Vibrational levels v = 0 to 7 of ¹³⁸Ba³⁵Cl

The ²Σ⁺ state of ¹³⁸Ba³⁵Cl, not rotating and with electron spin ignored, is modelled in cm⁻¹ on the whole line by

H = −0.8702 d²/dx² + V, V = 21800y² − 100y³ + 700y⁴ − 400y⁵, y = 1 − e⁻ˣ < 1.

Here x = 1.2(r − 2.709) for a bond length r in Å, and the reduced mass 27.895 u gives the kinetic coefficient K = 0.8702. V was fitted to CCSD(T)/def2-TZVPP energies from 2.46 to 3.05 Å (rms error 1 cm⁻¹ about its unrounded minimum) and made to keep a single well outside that range; the rounded numbers define H.

Enclose the eigenvalues E₀ < … < E₇. Could a single Morse curve have these 8 levels? All claims are about this model, not about experiment.

Bounds, including derived ones and any figure marked "at least", are rounded outwards (lower ones down, upper ones up). Unless stated otherwise, widths and differences come from the printed numbers.

A lower bound on E₇ from a trial function needs one on E₈ first. The Morse curve M = 21860y² − 4 lies under V, since V − M ≈ 4 − 60y² − 100y³ + 700y⁴ − 400y⁵ is never negative for y ≤ 1 (Sturm's theorem). Its levels, 275.8447(v + ½) − 0.8702(v + ½)² − 4, are lower bounds by the min–max principle: E₀ ≥ 133.7, E₁ ≥ 407.8, E₂ ≥ 680.1, E₃ ≥ 950.7, E₄ ≥ 1219.6, E₅ ≥ 1486.8, E₆ ≥ 1752.2, E₇ ≥ 2015.8 and E₈ ≥ 2277.8.

As trial functions take φ_v = exp(−(157.974 − v)x − 158.5e⁻ˣ) L_v^(315.948 − 2v)(317e⁻ˣ), with L a Laguerre polynomial. They are the eigenfunctions of a Morse curve close to 21861(y − 0.000164)², and their mean energies ε and variances σ² are rational. Kato's inequalities, ε − σ²/(β − ε) ≤ E_v ≤ ε + σ²/(ε − α) for E_(v−1) ≤ α < ε < β ≤ E_(v+1), pass each level's best bound so far to its neighbour. Going down, the first step is 2018.937655 − 1.2859/(2277.8 − 2018.937655) for E₇. Going up from E₀ ≤ 137.53583, the first step is 411.331885 + 0.36086/273.796055 for E₁.

v | ε | σ² | lower | upper
0 | 137.535825 | 0.1649 | 137.53522 | 137.53583
1 | 411.331885 | 0.36086 | 411.33055 | 411.33321
2 | 683.456278 | 0.46779 | 683.45454 | 683.45800
3 | 953.907102 | 0.49570 | 953.90525 | 953.90894
4 | 1222.682483 | 0.49291 | 1222.68063 | 1222.68432
5 | 1489.780577 | 0.54254 | 1489.77853 | 1489.78261
6 | 1755.199564 | 0.75922 | 1755.19668 | 1755.20243
7 | 2018.937655 | 1.2859 | 2018.93268 | 2018.94254

Lehmann's method uses all functions at once: if (H − λ)(H − 2277.8) is negative on a j-dimensional space, at least j levels lie between λ and 2277.8, and as at most 8 lie below that, E_(8−j) > λ. Take exp(−(150.974 + k)x − 158.5e⁻ˣ) for k = 0, …, N − 1, which span φ₀ to φ₇ at N = 8. With Ritz values from above, the widths for some of the levels, in parts per million of the fundamental (273.8 cm⁻¹), are as follows. The first row is the table above, and the others are taken before rounding. Only the first row's time includes optimizing the exponents.

functions | E₀ | E₁ | E₃ | E₅ | E₆ | E₇ | time
one each | 2.2 | 9.7 | 13 | 15 | 21 | 36 | 700 ms
N = 8 | <0.001 | <0.001 | 0.071 | 1.5 | 4.1 | 16 | 7 ms
N = 12 | <0.001 | <0.001 | <0.001 | <0.001 | <0.001 | 0.012 | 10 ms
N = 16 | <0.001 | <0.001 | <0.001 | <0.001 | <0.001 | <0.001 | 20 ms

For v = 3 and 4, ε is provably below E_v (by up to 7.7×10⁻⁵), so the mean alone would have been a false upper bound. The best of these enclosures for ¹³⁸Ba³⁵Cl, rounded outwards, are:

v | E_v | E_v − 2E_(v−1) + E_(v−2)
0 | [137.53533, 137.53534] | –
1 | [411.33157, 411.33158] | –
2 | [683.45617, 683.45618] | [−1.67166, −1.67162]
3 | [953.90715, 953.90716] | [−1.67364, −1.67360]
4 | [1222.68256, 1222.68257] | [−1.67559, −1.67555]
5 | [1489.78050, 1489.78051] | [−1.67749, −1.67745]
6 | [1755.19909, 1755.19910] | [−1.67937, −1.67933]
7 | [2018.93648, 2018.93649] | [−1.68122, −1.68118]

A Morse spectrum has equal second differences, so these levels are not one. Extrapolating it from the lowest three gives 21E₂ − 35E₁ + 15E₀ for v = 7. That lies in [2019.00422, 2019.00493], and is too high by at least 0.067 cm⁻¹.

Gaps and ratios use the printed bounds unless stated. Intermediate decimals and uncertified values are each rounded from full precision.